The saturation field of the spin-(½, 3/2, ½) Heisenberg chain of edge-sharing pentagons

Each cell n ∈ ℤ has spins aₙ, bₙ and cₙ of lengths ½, 3/2 and ½ (ħ = 1), and

H = H₀ − h Sᶻ_total, with H₀ = Σₙ [aₙ·bₙ₊₁ + 0.5 (bₙ·cₙ + cₙ·aₙ₊₁) − 0.25 aₙ·bₙ].

Bracket h_sat, the least h at which the polarized state is a ground state.

Bounds are rounded outwards (lower ones down, upper ones up), but values after ≈ are rounded to the nearest.

The polarized state has ⟨H₀⟩ = 3/4 + 0.5 × 3/4 + 0.5 × 1/4 − 0.25 × 3/4 = 1.0625 per cell. A magnon (one spin lowered by a step) of momentum k costs an eigenvalue of h + T, where the Hermitian matrix T has

T_aa = −1.375, T_bb = −0.625, T_cc = −1, T_ab = √3 (−0.125 + 0.5 e^(ik)), T_ac = 0.25 e^(−ik), T_bc = 0.25√3.

With u = cos k, det(h + T) = h³ − 3h² + 0.375uh + 1.8125h + 0.375u² − (27/64)u + 3/64. This is h(h − 1.25)(h − 1.75) at k = 0 and h³ − 3h² + 1.4375h + 27/32 at k = π. Over all k, the largest root in h occurs at k ≈ 0.677π. Below it a magnon lowers the energy, so h_sat ≥ h₁ = (71 + √4705)/64 ≈ 2.18114.

For each spin let ν = s − Sᶻ and β = S⁺/√(2s). Then, summing the quadratic form over sites, H = const + β†(h + T)β + V, with

V = Σₙ [ν(aₙ)ν(bₙ₊₁) + 0.5 [ν(bₙ)ν(cₙ) + ν(cₙ)ν(aₙ₊₁)] − 0.25 ν(aₙ)ν(bₙ) + (h − 0.625) ν(bₙ)(ν(bₙ) − 1)/3].

Magnons attract through ν(aₙ)ν(bₙ), so h₁ might not suffice.

From above, H is the sum of the translates of

K = a₁·b₂ + (1/2) (b₁·c₁ + c₁·a₂) − (1/8) (a₁·b₁ + a₂·b₂) − h[(1/2) (aᶻ₁ + aᶻ₂ + bᶻ₁ + bᶻ₂) + cᶻ₁],

whose polarized state lies below all its states with 1, 2, 3 and 4 magnons beyond h ≈ 3.705, 2.421, 1.814 and 1.449 respectively (no larger number needs more than the highest of these), so h_sat ≤ 3.705. Adding to K the best terms that cancel between translates gives 2.18115.

So 2.18114 ≤ h_sat ≤ 2.18115, which is within 0.00001 of h₁. The upper bound comes from K with the best terms added, by a separate certificate that is not printed.

With coupling g on aₙ·bₙ:

g | h₁ | reached at | best upper bound on c₁…c₃
−0.125 | 2.2684 | k ≈ 0.592π | 2.2763
−0.375 | 2.1200 | k ≈ 0.768π | 2.1200
−0.5 | 2.0801 | k ≈ 0.904π | 2.0802
−0.75 | 2.0332 | k = π | 2.0333
−1 | 2 | k = π | 2.0001